Choosing moments to bound the energy of 1,3,5-trivinylbenzene in the Pariser–Parr–Pople model

The molecule is C₁₂H₁₂, with the SMILES C=Cc1cc(C=C)cc(C=C)c1. Its 12 carbons, numbered in that order, have one π orbital each, and the 12 bonds are 1–2–…–7, 8–9–10–11, 3–12, 5–8 and 9–12. The Hamiltonian is H = −t Σ hᵢⱼ + U Σ nᵢ↑nᵢ↓ + Σ Vᵢⱼ(nᵢ − 1)(nⱼ − 1), where hᵢⱼ = Σσ (c†ᵢσ cⱼσ + h.c.) hops along a bond. Here t = 2.4 eV and U = 11.26 eV. The geometry is idealized as flat, with bonds of 1.4 Å, regular rings, radial bonds from the rings and 120° angles in the chains; 1–2–3–4, 8–5–6–7 and 12–9–10–11 are trans. The last sum has each pair of atoms once. At r Å apart, Vᵢⱼ is Ohno's form U/√(1 + (Ur/14.4)²) rounded to 0.01 eV, which at the shortest distances gives 7.59 eV at 1.40 Å, 5.25 eV at 2.425 Å and 4.68 eV at 2.80 Å.

E₀ is the lowest energy of this finite lattice model with 12 π electrons. Which of nine families of constraints raise a lower bound on it most cheaply?

Bounds are rounded outwards (lower ones down, upper ones up). Unless stated otherwise, gaps and percentages come from the printed numbers.

The Hückel levels are ±5.4918, ±3.8833 (twice), ±2.0977 and ±1.4833 (twice) eV, so 12 free electrons close a shell below a gap of 2.9666 eV, at a total of −36.65 eV. With the interaction, the best determinant found gives E₀ ≤ −24.502 eV, and a Lanczos vector of spin 0 over 853,776 determinants gives E₀ ≤ −26.343 eV. Their difference, 1.841 eV, serves as the correlation energy.

A ground state makes the matrix ⟨A†B⟩ positive semidefinite for A, B in any list of operators, and has ⟨A†(Σnᵢ − 12)⟩ = 0, so the least ⟨H⟩ under these conditions is a lower bound. The first list has 1, cᵢσ, nᵢ, nᵢ↑nᵢ↓, cᵢ↑cᵢ↓, the spins Sᵢ and their adjoints. Averaging over spin rotations, particle–hole conjugation and the three permutations of the atoms that preserve H leaves 104 unknown moments, and the bound is −36.646 eV, which up to rounding is no better than dropping the interaction. No state has the optimal moments found. They make atom 2 empty, single and double with probabilities p₀ = 0.000, p₁ = 1.000 and p₂ = 0.000, for which Cauchy–Schwarz limits √(⟨h₁₂⟩² + ⟨h₂₃⟩²) to √(8p₁)(√p₀ + √p₂) = 0.00, yet they have √(1.825² + 0.807²) = 2.00.

At atom 3 the equations of motion are
  [c₃↑, H] = −2.4c₂↑ − 2.4c₄↑ − 2.4c₁₂↑ + 11.26n₃↓c₃↑ + φc₃↑,
  [n₃↓c₃↑, H] = 11.26n₃↓c₃↑ + φn₃↓c₃↑ − 2.4(n₃↓c₂↑ − S⁻₃c₂↓ + c†₂↓c₃↑c₃↓) − 2.4(n₃↓c₄↑ − S⁻₃c₄↓ + c†₄↓c₃↑c₃↓) − 2.4(n₃↓c₁₂↑ − S⁻₃c₁₂↓ + c†₁₂↓c₃↑c₃↓),
where φ = 7.59(n₂ − 1) + 7.59(n₄ − 1) + 7.59(n₁₂ − 1) + 5.25(n₁ − 1) + … is the potential of the other atoms.
They suggest some of these nine candidates, each taken together with adjoints, spin-rotated images and i ↔ j:
- Hubbard operators: nᵢ↓cᵢ↑ on the 12 atoms
- bond hops: c†ᵢσ cⱼσ′ on the 12 bonds
- bond pairs: cᵢσ cⱼσ′ on the 12 bonds
- spin-dressed electrons: Sᶻᵢcⱼ↑ + S⁻ᵢcⱼ↓ on the 12 bonds
- pair-dressed holes: c†ⱼ↓cᵢ↑cᵢ↓ on the 12 bonds
- spin-3/2 operators: S⁺ᵢcⱼ↓ on the 12 bonds
- spin-dressed Hubbard operators: Sᶻᵢ(nⱼ↓ − ½)cⱼ↑ + S⁻ᵢ(nⱼ↑ − ½)cⱼ↓ on the 12 bonds
- distant spin dressings: Sᶻᵢcₖ↑ + S⁻ᵢcₖ↓ on the 15 pairs i, k two bonds apart
- four-site density matrices: ρ ⪰ 0 on the 21 connected sets of four

Each round tries every candidate left. The table gives the share of the remaining gap that it closes, and in brackets the moments that it adds. Of those that close at least 2% and a third of the round's largest share, the best per added moment is kept. A row ends when its family is kept. We stop after four rounds. Figures for sets whose bounds aren't printed use unrounded values.

candidate | round 1 | round 2 | round 3 | round 4
Hubbard operators | 56% (32)
bond hops | 86% (123) | 71% (123)
bond pairs | 35% (44) | 0% (44) | 3% (34) | 0% (22)
spin-dressed electrons | 0% (83) | 5% (119) | 13% (114) | 28% (58)
pair-dressed holes | 37% (74) | 1% (114) | 14% (104) | 3% (58)
spin-3/2 operators | 0% (53) | 0% (49) | 0% (44) | 0% (22)
spin-dressed Hubbard operators | 0% (93) | 1% (119) | 3% (119) | 8% (58)
distant spin dressings | 0% (112) | 5% (162) | 7% (162) | 13% (101)
four-site density matrices | 80% (2787) | 62% (2768) | 43% (2707)

round | added | moments | largest block | seconds for the kept set | E₀ ≥ | gap/correlation energy
1 | Hubbard operators | 136 | 24 | 0.09 | −30.826 | 244%
2 | bond hops | 259 | 25 | 0.2 | −27.650 | 71%
3 | four-site density matrices | 2966 | 25 | 35 | −27.090 | 41%
4 | spin-dressed electrons | 3024 | 48 | 34 | −26.884 | 29%

The distant spin dressings work together with the Hubbard operators: they raise the bound by under 0.001 eV in round 1, but by 0.207 eV in round 2. Once the bond hops are in, the gain from four-site density matrices falls from 2.791 eV to 0.560 eV. Leaving one family out of the final set multiplies its gap by 1.09 (Hubbard operators), 2.6 (bond hops), 2.1 (four-site density matrices) and 1.38 (spin-dressed electrons).

Here are some uncertified moments of the optima found, beside the symmetry-averaged trial state's. Some spin correlations are left out.

moment | round 1 | round 2 | round 4 | trial state
⟨n₁↑n₁↓⟩ | 0.152 | 0.149 | 0.161 | 0.161
⟨n₂↑n₂↓⟩ | 0.192 | 0.177 | 0.180 | 0.179
⟨n₃↑n₃↓⟩ | 0.227 | 0.200 | 0.210 | 0.211
⟨n₄↑n₄↓⟩ | 0.183 | 0.172 | 0.189 | 0.197
⟨h₁₂⟩ | 1.695 | 1.673 | 1.728 | 1.755
⟨h₂₃⟩ | 0.864 | 0.808 | 0.725 | 0.667
⟨h₃₄⟩ | 1.194 | 1.193 | 1.195 | 1.196
⟨h₃,₁₂⟩ | 1.194 | 1.209 | 1.219 | 1.224
⟨S₁·S₂⟩ | – | – | −0.438 | −0.449
⟨S₂·S₃⟩ | – | – | −0.082 | −0.066
⟨S₃·S₄⟩ | – | – | −0.203 | −0.197
⟨S₃·S₁₂⟩ | – | – | −0.209 | −0.205

With the multipliers checked in interval arithmetic, the families kept give −26.884 ≤ E₀ ≤ −26.343 eV. For the plain Hubbard model on the same graph, in units of t, here is the bracket with the first list and Hubbard operators, and the share of it that one more family closes. Families that would need 1800 moments or more in the original model are left out.

model | Hubbard, U = 1t | Hubbard, U = 2t | Hubbard, U = 4t
E₀ ≤ | −12.515 | −10.244 | −7.012
E₀ ≥ | −12.638 | −10.653 | −7.962
bond hops | 0% | 1% | 3%
bond pairs | 0% | 0% | 0%
spin-dressed electrons | 59% | 59% | 55%
pair-dressed holes | 13% | 11% | 8%
spin-3/2 operators | 0% | 0% | 0%
spin-dressed Hubbard operators | 27% | 27% | 31%
distant spin dressings | 32% | 31% | 26%